Classical spins with compass terms on the square lattice, with J₁, K₁ and J₃

The infinite square lattice consists of the integer points (x, y), with metric R² = x² + y². Each site has a classical unit vector S in three dimensions, and each pair of class 1 has the energy J₁ S·S′ + K₁(n·S)(n·S′) and each pair of class 3 has the energy J₃ S·S′. For the separation (x, y) from S to S′, n is the shortest integer vector along (x, y, 0).

class | R² | example | pairs per site
1 | 1 | (0,0) to (1,0) | 2
3 | 4 | (0,0) to (2,0) | 2

Bound the ground-state energy per site, E₀, for (J₁, K₁, J₃) = (−4, 3, 2), (−4, −1, 2), (−5, −5, 2) and (−5, 6, 1).

Decimal bounds are rounded outwards (lower ones down, upper ones up). Gaps come from the printed bounds.

The Luttinger–Tisza method relaxes |S| = 1 on every site to ⟨|S|²⟩ = 1 on average. The energy is then a quadratic form in Fourier modes, so E₀ ≥ min λ(k), where λ is the lowest eigenvalue of Λ = ½ Σ M e^(ik·r), summed over the separations r, with M the matrix of a bond S·MS′. Here k·r = ux + vy. The nonzero upper entries are
Λ(x,x) = J₁(cos u + cos v) + K₁ cos u + J₃(cos 2u + cos 2v)
Λ(y,y) = J₁(cos u + cos v) + K₁ cos v + J₃(cos 2u + cos 2v)
Λ(z,z) = J₁(cos u + cos v) + J₃(cos 2u + cos 2v)

Symmetric points of the zone, with some exact eigenvalues, are:
k₁ = (0°, 0°): 2J₁ + 2J₃, 2J₁ + K₁ + 2J₃ (×2)
k₂ = (180°, 0°): 2J₃ − K₁, 2J₃, K₁ + 2J₃
k₃ = (180°, 180°): 2J₃ − 2J₁ − K₁ (×2), 2J₃ − 2J₁

For (−4, 3, 2), the largest singular value of M is 4 in class 1 and 2 in class 3, so term by term E₀ ≥ −2·4 − 2·2 = −12.
In floating point, λ = −4, 1, 9 at the symmetric points. The least found is −6, at k = (60°, 60°). A grid of N steps along each reciprocal period misses at most B(2π/N)²/8, where B sums bounds on Λ's second derivatives in those phases. With B = 24, the grids N = 8, 64, 8192 (refined only where needed, in interval arithmetic) have the least λ = −5.6569, −5.9935, −6.0000, and so prove E₀ ≥ −7.6, −6.023, −6.0001. The eigenvector there is linearly polarized.
Coplanar spins, optimized in the 30-site cell with periods (5,0), (0,6) (directions not listed), have energies per site, coupling by coupling, of (−3.22463, 0.43105, −2.61231) and E ≤ −5.4058. So −6.0001 ≤ E₀ ≤ −5.4058. Relative to the size of the upper bound, the gaps were 122% (terms) and 11% (Luttinger–Tisza).

For (−4, −1, 2), the largest singular value of M is 5 in class 1 and 2 in class 3, so term by term E₀ ≥ −2·5 − 2·2 = −14.
Here λ = −5, 3, 12 at the symmetric points. The least found is −6.5625, at k = (60°, 51.3°). With B = 26, the grids N = 8, 64, 8192 have the least λ = −6.3640, −6.5589, −6.5625, and so prove E₀ ≥ −8.4, −6.591, −6.5626. The eigenvector there is linearly polarized.
Coplanar spins at azimuth k·r on the site at r, with k = (55.8°, 55.8°), all at polar angle 90° (as whenever none is given), turning right-handedly about (0,0,1) and averaged over a common phase, have energies (−4.49667, −0.56208, −1.47250) and E ≤ −6.5312. So −6.5626 ≤ E₀ ≤ −6.5312. The gaps were 114% (terms) and 0.48% (Luttinger–Tisza).

For (−5, −5, 2), the largest singular value of M is 10 in class 1 and 2 in class 3, so term by term E₀ ≥ −2·10 − 2·2 = −24.
Here λ = −11, −1, 14 at the symmetric points. The least found is −11.5625, at k = (51.3°, 0°). With B = 36, the grids N = 8, 64, 8192 have the least λ = −11.5355, −11.5621, −11.5625, and so prove E₀ ≥ −14.4, −11.606, −11.5626. The eigenvector there is linearly polarized.
Coplanar spins, optimized in the 10-site cell with periods (1,0), (0,10) (directions not listed), have energies (−9.5887, −4.9431, 3.4464) and E ≤ −11.0854. So −11.5626 ≤ E₀ ≤ −11.0854. The gaps were 117% (terms) and 4.3% (Luttinger–Tisza).

For (−5, 6, 1), the largest singular value of M is 5 in class 1 and 1 in class 3, so term by term E₀ ≥ −2·5 − 2·1 = −12.
Here λ = −8, −4, 6 at the symmetric points. The least found is −8, at k₁. With B = 18, the grids N = 8, 64, 8192 each have the least λ = −8, and so prove E₀ ≥ −9.4, −8.022, −8.0001.
Parallel spins along (0,0,1) have energies (−10, 0, 2) and E = −8. So −8.0001 ≤ E₀ ≤ −8. The gaps were 50% (terms) and 0.0013% (Luttinger–Tisza, all from the grid and rounding).